Certifying the spin gap of a C₁₂H₁₂ hydrocarbon with one square in the Hubbard model

The molecule is C₁₂H₁₂, with the SMILES C=CC(=C)C=C(C=C)C1=CC=C1. Its 12 carbons, numbered in that order, have one π orbital each, and the 12 bonds are 1–2–3–4, 5–6–7–8, 9–10–11–12, 3–5, 6–9 and 9–12. The Hamiltonian is H = −Σ tᵢⱼhᵢⱼ + U Σ nᵢ↑nᵢ↓, where hᵢⱼ = Σσ (c†ᵢσ cⱼσ + h.c.) hops along a bond. The hopping tᵢⱼ is 1.1 on 1–2, 3–4, 5–6 and 7–8, 0.9 on 2–3, 3–5, 6–7 and 6–9, and 1 on the other bonds, with U = 1.

For 12 π electrons in this finite lattice model, E(S) is the lowest energy with total spin S. Which spin lies lowest, and by how much?

Bounds are rounded outwards (lower ones down, upper ones up). Gaps and percentages come from the rounded numbers.

The Hückel levels are ±2.253, ±1.877, ±1.495, ±0.923, ±0.626 and 0 (twice), so 12 free electrons leave an open shell, with two in the two orbitals at 0. Atoms 1, 3, 6, 8, 10 and 12 form one sublattice, against six in the other, so Lieb's theorem gives S = 0, but not the size of the gap. The table has the first four of the seven possible spins.

S | multiplets | free electrons | E(S) ≤ (Lanczos vector)
0 | 226,512 | −14.35 | −11.8046
1 | 382,239 | −14.35 | −11.7689
2 | 196,625 | −13.10 | −10.7093
3 | 44,044 | −11.25 | −9.2243

The trial states suggest Δ = E(1) − E(0) ≈ 0.0357, but a positive lower bound on Δ needs a lower bound on E(1) above −11.8046. We minimize ⟨H⟩ over moments for which ⟨A†B⟩ is a positive semidefinite matrix, and verify the dual solution in interval arithmetic. The sector enters as ⟨A†Z⟩ = 0 for Z = Σnᵢ − 12 and the total Sᶻ − S and S⁺, which annihilate a multiplet's top state. Moments are averaged over particle–hole conjugation and the symmetry (10↔12). Rung 0 draws A and B from 1, cᵢσ, nᵢ, nᵢ↑nᵢ↓, cᵢ↑cᵢ↓ and the spins Sᵢ, and each later rung adds a family, all together with adjoints, spin-rotated images and i ↔ j.

rung | added | moments | seconds | E(0) ≥ | E(1) ≥ | Δ ≥ | Δ ≤
0 | – | 265 and 469 | 0.4 | −14.3497 | −14.3497 | −2.5451 | 2.5808
1 | nᵢ↓cᵢ↑ on the 12 atoms | 346 and 636 | 0.7 | −12.1146 | −11.9285 | −0.1239 | 0.3457
2 | Sᶻᵢcⱼ↑ + S⁻ᵢcⱼ↓ on the 12 bonds | 613 and 1207 | 2.7 | −11.9105 | −11.8326 | −0.0280 | 0.1416
3 | Sᶻᵢcₖ↑ + S⁻ᵢcₖ↓ on the 13 pairs i, k two bonds apart | 1120 and 2279 | 12 | −11.8657 | −11.8006 | 0.0040 | 0.0968
4 | nᵢcⱼ↑ on the 12 bonds | 1671 and 3449 | 32 | −11.8618 | −11.7948 | 0.0098 | 0.0929
5 | c†ᵢσ cⱼσ′ and cᵢσ cⱼσ′ on the 12 bonds | 1959 and 4105 | 46 | −11.8559 | −11.7930 | 0.0116 | 0.0870

Rung 3 is the first to prove Δ > 0, and the last bracket is 211% as wide as the expected gap. For the other spins, rung 1 without the condition on S⁺ gives E(S) ≥ −10.9216 for all S ≥ 2. So the ground state is a singlet, and these bounds put every other spin at least 0.0116 higher. The differences of each rung's two lower bounds, 0.1861, 0.0779, 0.0651, 0.0670 and 0.0629 from rung 1 on, are only estimates. At rung 2, a rotation-invariant mixture with only ⟨S²⟩ ≥ 2 has 613 moments and gives E(1) ≥ −11.9105, a loss of 0.0779. Keeping Sᶻ = 1 but dropping the condition on S⁺ gives −11.8326, with no loss at these digits.

Some uncertified moments at rung 5, beside the symmetry-averaged trial states', are:

moment | S = 0, optimum | S = 0, trial | S = 1, optimum | S = 1, trial
⟨Sᶻ₁⟩ | 0.000 | 0.000 | −0.004 | −0.006
⟨Sᶻ₂⟩ | 0.000 | 0.000 | 0.003 | 0.002
⟨Sᶻ₃⟩ | 0.000 | 0.000 | −0.011 | −0.014
⟨Sᶻ₄⟩ | 0.000 | 0.000 | 0.083 | 0.078
⟨Sᶻ₅⟩ | 0.000 | 0.000 | 0.115 | 0.117
⟨Sᶻ₆⟩ | 0.000 | 0.000 | −0.017 | −0.021
⟨Sᶻ₇⟩ | 0.000 | 0.000 | 0.004 | 0.004
⟨Sᶻ₈⟩ | 0.000 | 0.000 | −0.006 | −0.010
⟨h₁₂⟩ | 1.827 | 1.832 | 1.826 | 1.832
⟨h₂₃⟩ | 0.693 | 0.685 | 0.694 | 0.684
⟨h₃₄⟩ | 1.603 | 1.633 | 1.605 | 1.627
⟨h₃₅⟩ | 0.853 | 0.821 | 0.847 | 0.829
⟨h₅₆⟩ | 1.414 | 1.441 | 1.408 | 1.425
⟨h₆₇⟩ | 0.721 | 0.710 | 0.721 | 0.710
⟨h₆₉⟩ | 0.964 | 0.936 | 0.967 | 0.958
⟨h₇₈⟩ | 1.815 | 1.821 | 1.813 | 1.821
electrons per orbital at −0.923 | 1.974 | 1.975 | 1.973 | 1.975
electrons per orbital at −0.626 | 1.964 | 1.964 | 1.955 | 1.967
electrons per orbital at 0.000 | 1.000 | 1.000 | 1.000 | 1.000
electrons per orbital at 0.626 | 0.036 | 0.036 | 0.045 | 0.033

For other values of U the first rungs give these lower bounds on Δ.

U | E(0) ≤ | E(1) ≤ | difference | rung 1 | rung 2 | rung 3
2 | −9.757 | −9.642 | 0.115 | −0.354 | −0.064 | 0.015
4 | −6.900 | −6.644 | 0.256 | −0.659 | −0.119 | 0.036
8 | −4.090 | −3.814 | 0.276 | −0.687 | −0.145 | 0.060
16 | −2.171 | −2.002 | 0.169 | −0.443 | −0.103 | 0.057